Order of two Bloch levels at A in a hexagonal lattice with space group P6₃/mcm

A particle in the infinite continuum has H = −∇² + V, with

V = −0.1 C₁ − 0.1 C₂ + 0.1 C₃
C₁ = cos x + cos y + cos(x − y)
C₂ = cos 2x + cos 2y + cos(2x − 2y)
C₃ = [sin(2x − y) − sin(x − 2y) − sin(x + y)] sin z

The coordinates are the phases bᵢ·r of the cell's reciprocal basis, so ∇² = ∂x² + ∂x∂y + ∂y² + 1.5∂z², with energies in units of ħ²b₁²/2m. Reciprocal vectors G = (h, j, l) have integer entries, and |G|² = h² + hj + j² + 1.5l².

At Bloch vector k = (0, 0, 1/2), sector A is odd under (x, y, z) → (−x + y, y, −z) and (y, x, z). Sector B is even under (−x, −x + y, z), and odd under (−x + y, −x, −z + π). Bound their lowest levels, E_A and E_B, and Δ = E_B − E_A.

Bounds are rounded outwards (lower ones down, upper ones up), and each term in a sum's upper bound is rounded up. Percentages, and bounds on Δ for this V, come from the printed numbers.

Term by term V ≥ −(0.1×3 + 0.1×3 + 0.1×3) = −0.9, and subdividing the cell proves V ≥ v = −0.601.

Sector A has symmetrized waves of kinetic energy 1.375, 4.375, 4.375, …, of which seven are needed.

function | kinetic energy t | mean square
f₁ = [sin x − sin y − sin(x − y)] sin(z/2) | 1.375 | 3/4
f₂ = [sin 2x − sin 2y − sin(2x − 2y)] sin(z/2) | 4.375 | 3/4
f₃ = cos(3x − 2y + z/2) − cos(3x − y + z/2) − cos(2x − 3y − z/2) + cos(2x + y − z/2) + cos(x − 3y − z/2) − cos(x + 2y − z/2) | 7.375 | 3
f₄ = cos(3x − 2y − z/2) − cos(3x − y − z/2) − cos(2x − 3y + z/2) + cos(2x + y + z/2) + cos(x − 3y + z/2) − cos(x + 2y + z/2) | 7.375 | 3
f₅ = [sin 3x − sin 3y − sin(3x − 3y)] sin(z/2) | 9.375 | 3/4
f₆ = cos(3x − 2y + 3z/2) − cos(3x − y + 3z/2) − cos(2x − 3y − 3z/2) + cos(2x + y − 3z/2) + cos(x − 3y − 3z/2) − cos(x + 2y − 3z/2) | 10.375 | 3
f₇ = cos(3x − 2y − 3z/2) − cos(3x − y − 3z/2) − cos(2x − 3y + 3z/2) + cos(2x + y + 3z/2) + cos(x − 3y + 3z/2) − cos(x + 2y + 3z/2) | 10.375 | 3

C₁f₁ = −f₁ + (1/2) f₂
C₂f₁ = −(1/2) f₁ − (1/4) f₃ + (1/4) f₄ + (1/2) f₅
C₃f₁ = (1/8) f₃ + (1/8) f₄ − (1/8) f₆ − (1/8) f₇
Vf₁ = 0.15 f₁ − 0.05 f₂ + 0.0375 f₃ − 0.0125 f₄ − 0.05 f₅ − 0.0125 f₆ − 0.0125 f₇

So f₁ has energy θ = 1.375 + 0.15 = 1.525, and squared couplings (after normalization) w₂ = 0.05² = 0.0025, w₃ = 0.0375²×4 = 0.005625, w₄ = 0.0125²×4 = 0.000625, w₅ = 0.05² = 0.0025, w₆ = 0.0125²×4 = 0.000625 and w₇ = 0.0125²×4 = 0.000625. Orthogonal to f₁, H ≥ t + v ≥ 4.375 − 0.601 = 3.774. By the Schur complement, any E below 3.774 with Σ w/(t + v − E) ≤ θ − E is a lower bound. At E = 1.5221 the sum is 0.0025/2.2519 + 0.00625/5.2519 + 0.0025/7.2519 + 0.00125/8.2519 ≤ 0.00112 + 0.00120 + 0.00035 + 0.00016 = 0.00283, and θ − E = 0.0029, so E_A ≥ 1.5221. Temple's inequality, with variance Σw = 0.0125 and the second level at least 3.774, gives 1.525 − 0.0125/2.249 ≥ 1.5194. V averages 0.025 in f₃, so f₁ + u f₃ has energy (1.525 + 0.3 u + 29.6 u²)/(1 + 4 u²), and u = −0.0064 gives E_A ≤ 1.5241.

Sector B starts at t = 0.375, 1.375, 3.375, …, of which seven are needed.

function | t | mean square
g₁ = cos(z/2) − sin(z/2) | 0.375 | 1
g₂ = cos x cos(z/2) − cos x sin(z/2) + cos y cos(z/2) − cos y sin(z/2) + cos(x − y) cos(z/2) − cos(x − y) sin(z/2) | 1.375 | 3/2
g₃ = cos(2x − y + z/2) + sin(2x − y − z/2) − sin(x − 2y + z/2) + cos(x − 2y − z/2) − sin(x + y + z/2) + cos(x + y − z/2) | 3.375 | 3
g₄ = sin(2x − y + z/2) − cos(2x − y − z/2) − cos(x − 2y + z/2) − sin(x − 2y − z/2) − cos(x + y + z/2) − sin(x + y − z/2) | 3.375 | 3
g₅ = cos 2x cos(z/2) − cos 2x sin(z/2) + cos 2y cos(z/2) − cos 2y sin(z/2) + cos(2x − 2y) cos(z/2) − cos(2x − 2y) sin(z/2) | 4.375 | 3/2
g₆ = cos(2x − y + 3z/2) − sin(2x − y − 3z/2) + sin(x − 2y + 3z/2) + cos(x − 2y − 3z/2) + sin(x + y + 3z/2) + cos(x + y − 3z/2) | 6.375 | 3
g₇ = sin(2x − y + 3z/2) + cos(2x − y − 3z/2) + cos(x − 2y + 3z/2) − sin(x − 2y − 3z/2) + cos(x + y + 3z/2) − sin(x + y − 3z/2) | 6.375 | 3

C₁g₁ = g₂
C₂g₁ = g₅
C₃g₁ = −(1/4) g₃ − (1/4) g₄ − (1/4) g₆ + (1/4) g₇
Vg₁ = −0.1 g₂ − 0.025 g₃ − 0.025 g₄ − 0.1 g₅ − 0.025 g₆ + 0.025 g₇

Here θ = 0.375, and w₂ = 0.1²×(3/2) = 0.015, w₃ = 0.025²×3 = 0.001875, w₄ = 0.025²×3 = 0.001875, w₅ = 0.1²×(3/2) = 0.015, w₆ = 0.025²×3 = 0.001875 and w₇ = 0.025²×3 = 0.001875. E must stay below 1.375 − 0.601 = 0.774. At E = 0.334 the sum is 0.015/0.44 + 0.00375/2.44 + 0.015/3.44 + 0.00375/5.44 ≤ 0.0341 + 0.0016 + 0.0044 + 0.0007 = 0.0408, and θ − E = 0.041, so E_B ≥ 0.334. Temple's inequality, with variance Σw = 0.0375, gives 0.375 − 0.0375/0.399 ≥ 0.281. V averages −0.15 in g₂, so g₁ + u g₂ has energy (0.375 − 0.3 u + 1.8375 u²)/(1 + 1.5 u²), and u = 0.12 gives E_B ≤ 0.358.

So far −1.1901 ≤ Δ ≤ −1.1641, which already puts B lower. Now let P project on a sector's n functions of least kinetic energy, listed above or not. Ritz's upper bound ignores the rest. Schur's lower bound keeps the couplings to them, but lowers V to −0.601 among them. Aronszajn's lowers W = V + 0.601 ≥ 0 to WP(PWP)⁻¹PW, and also bounds the second level, which Temple's inequality needs.

sector | n | Ritz (upper) | Schur | Aronszajn | Temple | (upper − best lower)/splitting | time
A | 1 | 1.5250 | 1.5222 | 1.5222 | 1.5194 | 0.24% | 5 ms
A | 3 | 1.5242 | 1.5224 | 1.5224 | 1.5207 | 0.15% | 4 ms
A | 7 | 1.52279 | 1.52262 | 1.52262 | 1.52233 | 0.015% | 4 ms
A | 19 | 1.52263479 | 1.52263466 | 1.52263466 | 1.52263401 | 1.1×10⁻⁵% | 5 ms
B | 1 | 0.375 | 0.334 | 0.336 | 0.292 | 3.3% | 5 ms
B | 5 | 0.3563 | 0.3506 | 0.3507 | 0.3324 | 0.48% | 5 ms
B | 12 | 0.351354 | 0.351337 | 0.351337 | 0.351182 | 0.0015% | 5 ms

Hence −1.17129779 ≤ Δ ≤ −1.17128066, and B is lower. Among all the levels at this k (uncertified), E_A is shared by bands 13 and 14 and E_B is shared by bands 1 and 2.

First-order perturbation theory gives Δ = −1.15. Second order gives 1.525 − 0.0025/3 − 0.00625/6 − 0.0025/8 − 0.00125/9 ≈ 1.5226736 for A, which is provably too high, by about 0.0033% of |Δ|. For B it gives 0.375 − 0.015/1 − 0.00375/3 − 0.015/4 − 0.00375/6 ≈ 0.3543750, which is provably too high, by about 0.26% of |Δ|.

By Hellmann–Feynman, ⟨C⟩ is a level's slope in that term's amplitude. Every term has mean 0 in g₁. The means in the converged states are uncertified, and the last column is proved.

term | mean in f₁ | in state A | in state B | Δ without the term
C₁ | −1 | −0.98 | 0.38 | [−1.06, −1.05]
C₂ | −1/2 | −0.48 | 0.09 | [−1.12, −1.11]
C₃ | 0 | −0.01 | −0.04 | [−1.17, −1.16]